A correlation in the Ising ferromagnet on the Cairo pentagonal lattice with two types of bond

The infinite Cairo pentagonal lattice has sites A to F in each cell (x,y). With a bare letter meaning cell 0, the bonds of type 1 are the translates of A–B, A–E(0,−1), B–C(1,0), B–D, B–F(0,−1), C–E, D–E and E–F(−1,0); those of type 2 are the translates of A–C and D–F. Each site has a spin + or −, and δᵢⱼ is 1 for equal spins and 0 otherwise. The Boltzmann weight has a factor 2^δᵢⱼ for each bond of type 1 and (3/2)^δᵢⱼ for each bond of type 2. Up to a shift of the energy's zero, that is H = −ΣJσᵢσⱼ with βJ₁ = 0.347 and βJ₂ = 0.203. Bound ⟨δᵢⱼ⟩ on sites A and B, averaged over the lattice's symmetries, in any periodic Gibbs state.

Bounds are rounded outwards (lower ones down, upper ones up), and the gaps between them come from the printed numbers.

Averaging over lattice symmetries and reversing all spins keeps a state Gibbs. In a Gibbs state any finite set of free sites has Boltzmann probabilities given its boundary (the Dobrushin–Lanford–Ruelle equations), but the boundary's distribution is unknown. So any quantity's average lies between its least and greatest conditional mean, and terms that average to zero by symmetry may be added to it first. The tables give these conditional means, with one boundary state for each distinct row of means, and in each ⟨X⟩ is the wanted average.

Let site 0 = A be free, with the boundary 1 = B, 2 = E(0,−1), 3 = C. Take X = (δ₀₁ + δ₀₂)/2.
boundary | odds +:− | X
+++ | 6:1 | 6/7
++− | 8:3 | 8/11
+−+ | 3:2 | 1/2
X is least at +−+, so ⟨X⟩ ≥ 1/2. X is greatest at +++, so ⟨X⟩ ≤ 6/7.

Let sites 0 = A and 1 = B be free, with the boundary 2 = E(0,−1), 3 = C, 4 = C(1,0), 5 = D, 6 = F(0,−1). Take X = δ₀₁, Y = (δ₀₂ + δ₁₄ + δ₁₅ + δ₁₆)/4 and V = δ₀₂. By symmetry ⟨X⟩ = ⟨Y⟩ and ⟨X⟩ = ⟨V⟩.
boundary | odds ++:+−:−+:−− | X | Y | V | X − (1/3)(X − Y) − (1/9)(X − V) | X + (7/13)(X − Y) + (5/12)(X − V)
+++++ | 48:3:8:2 | 50/61 | 219/244 | 51/61 | 0.847 | 0.771
++++− | 12:3:2:2 | 14/19 | 12/19 | 15/19 | 0.708 | 0.772
+++−− | 6:6:1:4 | 10/17 | 39/68 | 12/17 | 0.596 | 0.547
++−−− | 6:24:1:16 | 22/47 | 75/94 | 30/47 | 0.597 | 0.220
+−+++ | 32:2:12:3 | 5/7 | 83/98 | 34/49 | 0.756 | 0.651
+−++− | 8:2:3:3 | 11/16 | 37/64 | 5/8 | 0.644 | 241/312
+−+−− | 8:8:3:12 | 20/31 | 67/124 | 16/31 | 665/1116 | 0.755
+−−−− | 8:32:3:48 | 8/13 | 10/13 | 40/91 | 0.647 | 0.606
X − (1/3)(X − Y) − (1/9)(X − V) is least at +−+−−, so ⟨X⟩ ≥ 665/1116. X + (7/13)(X − Y) + (5/12)(X − V) is greatest at +−++−, so ⟨X⟩ ≤ 241/312.

Let sites 0 = A, 1 = B and 2 = C(1,0) be free, with the boundary 3 = E(0,−1), 4 = C, 5 = D, 6 = F(0,−1), 7 = E(1,0), 8 = A(1,0). Take X = (δ₀₁ + δ₁₂)/2 and Y = (δ₀₃ + δ₁₅ + δ₁₆ + δ₂₇)/4. By symmetry ⟨X⟩ = ⟨Y⟩.
boundary | odds +++:++−:+−+:+−−:−++:−+−:−−+:−−− | X | Y | X − (3/7)(X − Y) | X + (3/4)(X − Y)
++++++ | 144:24:9:6:24:4:6:4 | 178/221 | 379/442 | 0.828 | 0.766
+++++− | 96:36:6:9:16:6:4:6 | 269/358 | 577/716 | 0.775 | 0.711
++++−+ | 144:96:9:24:24:16:6:16 | 47/67 | 197/268 | 0.716 | 0.676
++++−− | 48:72:3:18:8:12:2:12 | 22/35 | 107/140 | 0.687 | 0.527
+++−++ | 36:6:9:6:6:1:6:4 | 26/37 | 47/74 | 0.674 | 0.753
+++−+− | 48:18:12:18:8:3:8:12 | 86/127 | 299/508 | 0.639 | 0.744
+++−−+ | 36:24:9:24:6:4:6:16 | 82/125 | 143/250 | 0.620 | 0.719
+++−−− | 12:18:3:18:2:3:2:12 | 22/35 | 43/70 | 0.622 | 0.639
++−−++ | 36:6:36:24:6:1:24:16 | 82/149 | 101/149 | 631/1043 | 0.455
++−−+− | 48:18:48:72:8:3:32:48 | 161/277 | 361/554 | 0.611 | 0.528
++−−−+ | 18:12:18:48:3:2:12:32 | 35/58 | 41/58 | 0.648 | 0.526
+−+++− | 64:24:4:6:24:9:6:9 | 103/146 | 3/4 | 0.725 | 0.672
+−++−+ | 96:64:6:16:36:24:9:24 | 73/110 | 15/22 | 0.671 | 0.650
+−+−+− | 64:24:16:24:24:9:24:36 | 148/221 | 477/884 | 0.614 | 2713/3536
+−+−−+ | 24:16:6:16:9:6:9:24 | 73/110 | 117/220 | 0.607 | 0.763
+−−−+− | 64:24:64:96:24:9:96:144 | 328/521 | 324/521 | 0.626 | 0.635
X − (3/7)(X − Y) is least at ++−−++, so ⟨X⟩ ≥ 631/1043. X + (3/4)(X − Y) is greatest at +−+−+−, so ⟨X⟩ ≤ 2713/3536.

Using every such identity gives a linear program for the boundary states' probabilities. Each row below adds one set of free sites, which replaces any that it contains. Gaps are relative to |⟨δᵢⱼ⟩ − 1/2|, the distance from random states, which is 0.176 at the last row's midpoint.
region added | unknowns | ⟨δᵢⱼ⟩ ≥ | ⟨δᵢⱼ⟩ ≤ | gap | time
each single site | 7 | 0.500 | 0.858 | 203% | 0.02 s
A, C | 9 | 0.500 | 0.836 | 191% | 0.01 s
A, B | 21 | 0.603 | 0.770 | 95% | 0.03 s
A, B, C(1,0) | 25 | 0.616 | 0.760 | 82% | 0.02 s
A, B, D | 57 | 0.635 | 0.723 | 50% | 0.07 s
F(−1,−1), B(−1,0), A, C | 52 | 0.640 | 0.717 | 44% | 0.07 s
F(−1,−1), E(0,−1), B(−1,0), A, C | 56 | 0.645 | 0.716 | 40% | 0.06 s
D(0,−1), F(0,−1), A, B, A(1,0), C(1,0) | 100 | 0.649 | 0.704 | 31% | 0.2 s
A, C, D, E, F, A(0,1), B(0,1) | 128 | 0.660 | 0.691 | 18% | 0.3 s
D(0,−1), F(0,−1), C(1,−1), E(1,−1), A, B, A(1,0), C(1,0) | 200 | 0.660 | 0.691 | 18% | 1 s

In row 9, the range is [0.569, 0.763] from one region and its own symmetries alone, the same with identities between single sites and [0.659, 0.691] with those between pairs. The largest shifts, in total variation, that each neighbour alone can cause in a site's distribution sum to as much as 4×3/10 = 1.20, so Dobrushin's criterion does not apply. With the weight 2^(δᵢⱼ) changed to w^(δᵢⱼ), row 9 gives [0.555, 0.557] at w = 5/4, [0.599, 0.605] at w = 3/2, [0.720, 0.843] at w = 3 and [0.762, 0.960] at w = 5.